Closed-form bounds for a C₁₉H₁₃ radical with four hexagons in the Hubbard model

The molecule is C₁₉H₁₃, with the SMILES [CH2]C1=CC=C2C(=C1)C=C1C(=C)C=CC3=C1C2=CC=C3. Its 19 carbons, numbered in that order, have one π orbital each, and the 22 bonds are 1–2–…–7, 8–9–10–11, 12–13–…–19, 2–7, 5–16, 6–8, 9–15, 10–12 and 14–19. The Hamiltonian is H = −t Σ hᵢⱼ + U Σ nᵢ↑nᵢ↓, where hᵢⱼ = Σσ (c†ᵢσ cⱼσ + h.c.) hops along a bond. Here t = 1 and U = 1, so energies are in units of t.

We bracket E₀, the lowest energy of this finite lattice model with 19 π electrons, from the bond graph and its spectrum. Working figures are rounded, while bounds come from interval arithmetic.

Bounds are rounded outwards (lower ones down, upper ones up), and working figures to the nearest. Gaps and percentages come from the printed bounds.

The graph is bipartite, with the 10 atoms 1, 3, 5, 7, 8, 10, 13, 15, 17 and 19 on one sublattice and nine on the other, so by Lieb's theorem the ground state has spin 1/2. Its adjacency matrix A has one zero eigenvalue, and the others are ±x, where y = x² solves y⁹ − 22y⁸ + 198y⁷ − 952y⁶ + 2677y⁵ − 4523y⁴ + 4522y³ − 2502y² + 646y − 46 = 0. So x = 2.54464, 2.14354, 1.85381, 1.62611, 1.26689, 1.16012, 1.08440, 0.78309 and 0.33050. Dropping the repulsion gives E₀ ≥ −2Σx ≥ −25.587.

Langer and Mattis's bound splits H − 4.75 by spin, into two copies of Tσ + 0.25Σsᵢ(nᵢσ − ½), where Tσ is one spin's hopping and sᵢ = 2nᵢ,−σ − 1 = ±1 is conserved. With s the diagonal matrix of those signs, each is at least −½tr√(A² + 0.0625 − 0.25(As + sA)). Changing sign on one sublattice reverses only the last term, so by concavity it can be dropped:
E₀ ≥ 4.75 − tr√(A² + 0.0625) ≈ 4.75 − 2(2.5569 + 2.1581 + 1.8706 + 1.6452 + 1.2913 + 1.1868 + 1.1128 + 0.8220 + 0.4144) − 0.25 = −21.6162, and the certified bound is E₀ ≥ −21.617.

Counting closed walks avoids the eigenvalues. From tr A² = 44, Jensen's inequality gives E₀ ≥ 4.75 − 19√(44/19 + 0.0625) ≥ −24.552. The graph has 22 bonds, 33 two-bond paths, 48 three-bond paths, eight three-armed stars and four 6-cycles, so tr A⁴ = 2×22 + 4×33 = 176 and tr A⁶ = 2×22 + 12×33 + 6×48 + 12×8 + 12×4 = 872. The Gauss rule with these moments of y = x² has nodes at the roots of 176y² − 1103y + 924, 0.996 and 5.271, with weights 13.134 and 5.866. It can only overestimate √(y + 0.0625), whose fourth derivative is negative, so E₀ ≥ −22.310, which recovers 76% of the 2.935 that Jensen lost.

For upper bounds, let the two spins fill the negative levels of −A with opposite staggered potentials ±Δ. At Δ = 0.05, with ω = √(x² + Δ²), each eigenvalue ±x contributes −x²/ω to the hopping energy and Δ/ω to the total staggered moment.

x | eigenvalues | ω | x²/ω | Δ/ω
2.54464 | 2 | 2.545 | 2.544 | 0.020
2.14354 | 2 | 2.144 | 2.143 | 0.023
1.85381 | 2 | 1.854 | 1.854 | 0.027
1.62611 | 2 | 1.627 | 1.625 | 0.031
1.26689 | 2 | 1.268 | 1.266 | 0.039
1.16012 | 2 | 1.161 | 1.159 | 0.043
1.08440 | 2 | 1.086 | 1.083 | 0.046
0.78309 | 2 | 0.785 | 0.781 | 0.064
0.33050 | 2 | 0.334 | 0.327 | 0.150
0.00000 | 1 | 0.050 | 0.000 | 1.000

The hopping energy is −25.564, and the moment per atom is m = 0.0993. Each atom's double occupancy is (1 − mᵢ²)/4, and uneven moments only lower the total, so this spin-density wave's repulsion is at most 4.75(1 − m²) ≈ 4.703, and E₀ ≤ −20.860. A self-consistent unrestricted determinant reaches −20.943, with |n↑ − n↓| = 0.66 (1), 0.23 (7), 0.11 (3), 0.09 (5), 0.06 (2), 0.05 (8), 0.04 (4, 11), 0.03 (6, 17, 19), 0.02 (9, 15) and 0.01 (10, 12, 13, 14, 16, 18) on the atoms in brackets.

A product of singlets puts the six-electron ground state on the hexagons {2, 3, 4, 5, 6, 7} and {14, 15, 16, 17, 18, 19} (at most −6.6011 each) and the two-electron one on 8–9, 10–11 and 12–13 (0.5 − √4.25 = −1.5616 each), and leaves one electron on atom 1. The other seven bonds average to zero, so E₀ ≤ −17.886.

With the unrestricted determinant, −21.617 ≤ E₀ ≤ −20.943, a gap of 3.2% of that state's binding energy from separate atoms. Redoing the closed-form constructions at other U gives:

U | E₀ ≥ | ≤ spin-density wave | ≤ product of singlets | gap to the best of these
0.5 | −23.474 | −23.217 | −19.847 | 1.1%
2 | −18.528 | −16.281 | −14.527 | 14%
4 | −14.118 | −10.023 | −9.822 | 41%
8 | −9.206 | −5.362 | −5.512 | 67%
16 | −5.201 | −2.732 | −2.859 | 82%